One qubit and two modes with transverse and longitudinal coupling

With Pauli matrices X, Y, Z and untruncated oscillators a and b, in units of a's quantum,
H = 0.5Z + a†a + b†b + X(a + a†) + 0.6Z(b + b†).
Bound the ground energy E from below, by sums of squares and by constraints on the ground state's moments.

Bounds are rounded outwards (lower ones down, upper ones up). Gaps and percentages come from the printed numbers, unless stated otherwise.

H is real and commutes with Z(−1)^(a†a). A Ritz state with up to 12 quanta gives E ≤ −1.3139673, which is S ≈ 0.814 below the uncoupled level at −0.500. Dropping the squares A†A with A = X + a and A†A with A = 0.6Z + b leaves −1.36 + 0.5Z, so E ≥ −1.8600, a gap of 0.67 S.

Any other squares A†A may be dropped too, if what remains acts on the qubit alone. Letting A combine a, a†, b, b† and qubit operators of the same symmetry gives −1.6017, closing 47% of that gap. Further terms in A, the best pair first, with the runners-up in brackets:
iYa and iYa†: −1.4065, 83% closed (in their place, the pair with iYb would reach about −1.4065 and that with Xb −1.4995).
Xa and Xa†: −1.3425, 95% closed (in their place, the pair with Za would reach about −1.3622 and that with Zb −1.3987).
Zb and Zb†: −1.3399, 95% closed (in their place, the pair with Xb would reach about −1.3425 and that with iYb −1.3425).

Pruned and rounded, such a certificate is H = R + Σ Qᵢⱼvᵢ†vⱼ, with Q positive semidefinite and given by its lower triangle:
v = (1, Z, b, b†, Xa, Xa†, iYa, iYa†),
Q = [0.138; 0.287, 1.088; −0.056, 0.415, 0.958; 0.056, 0.185, 0, 0.042; 0.024, −0.15, −0.03, −0.049, 0.211; 0.016, 0.136, 0.049, 0.03, −0.074, 0.035; 0.295, 0.787, 0.028, 0.149, −0.037, 0.076, 0.7; 0.009, 0.173, 0.149, 0.028, −0.076, 0.037, 0.074, 0.054].
Expanding reproduces H's terms with oscillators, for example:
Xa: 0.024 + 0.016 + 0.787 + 0.173 = 1
Zb: 0.415 + 0.185 = 0.6
a†a: 0.211 + 0.035 + 0.7 + 0.054 = 1
b†b: 0.958 + 0.042 = 1
b: −0.056 + 0.056 = 0
iYa: 0.295 − 0.009 − 0.15 − 0.136 = 0
a²: −0.074 + 0.074 = 0
Za²: 0.076 − 0.076 = 0
Za†a: 2·0.037 − 2·0.037 = 0
Xab: 0.049 − 0.049 = 0
What remains is R = −1.357, so E ≥ −1.357. This short version closes 92% of the first gap.

Allowing every A that is linear in the oscillators is the same as minimizing ⟨H⟩ over moments of degree 2 with all ⟨A†A⟩ ≥ 0, and gives −1.3399. An eigenstate also has ⟨[H, O]⟩ = 0, which that optimum violates. For example, with shares from unrounded bounds:
[H, Xa] = −1 − Xa + iYa + 1.2i(Yab + Yb†a) has the mean 0.10. Imposed alone, it closes 21% of what is left.
[H, iYa] = −Z + Xa − iYa − 2(Za² + Za†a) + 1.2(Xab + Xb†a) has the mean 0.067. Imposed alone, it closes under 1% of what is left.
[H, Zb] = −0.6 − Zb − 2i(Yab + Ya†b) has the mean 0.025. Imposed alone, it closes under 1% of what is left.
A ground state has ⟨O†[H, O]⟩ ≥ 0 as well, since O cannot lower its energy. The cases that limit the fourth moments are
O = a²: ⟨2Xa†²a + 2a†²a²⟩ ≤ 0.
O = ab: ⟨0.6Za†b†a + Xa†b†b + 2a†b†ab⟩ ≤ 0.
O = b²: ⟨1.2Zb†²b + 2b†²b²⟩ ≤ 0.

In the table O runs over the products whose commutator fits the degree, and ⟨Oᵢ†[H, Oⱼ]⟩ is a positive matrix.
constraints | moments | lower bound | gap/S | time
degree 2: squares | 17 | −1.3399 | 0.032 | 20 ms
and [H, O] | 17 | −1.3249 | 0.013 | 20 ms
and O†[H, O] | 17 | −1.3249 | 0.013 | 20 ms
degree 4: squares alone | 75 | −1.3399 | 0.032 | 30 ms
and O†[H, O] for O = a², ab, b² | 75 | −1.3153 | 0.0016 | 20 ms
and [H, O] | 75 | −1.31441 | 5.4e-4 | 30 ms
and O†[H, O] | 75 | −1.3139700 | 3.3e-6 | 50 ms
Squares of degree 4 alone gain nothing, as their quartic terms cannot cancel. The solver's residuals are bounded with the ground state's ‖aᵏψ‖ ≤ 1 and ‖bᵏψ‖ ≤ 0.6ᵏ, which follow from taking those powers for O. Maximizing ⟨H⟩ under the last row's constraints gives E ≤ −1.31375 with no trial state.

With ⟨H⟩ held below the Ritz bound, the sixth row encloses these moments of the equal mixture of ground states:
moment | first row's optimum (uncertified) | proved
⟨Z⟩ | −0.580 | [−0.613, −0.607]
⟨Xa⟩ | −0.691 | [−0.625, −0.620]
⟨Zb⟩ | −0.314 | [−0.324, −0.320]
⟨a²⟩ | 0.691 | [0.620, 0.625]
⟨a†a⟩ | 0.558 | [0.464, 0.471]
⟨b†b⟩ | 0.150 | [0.154, 0.157]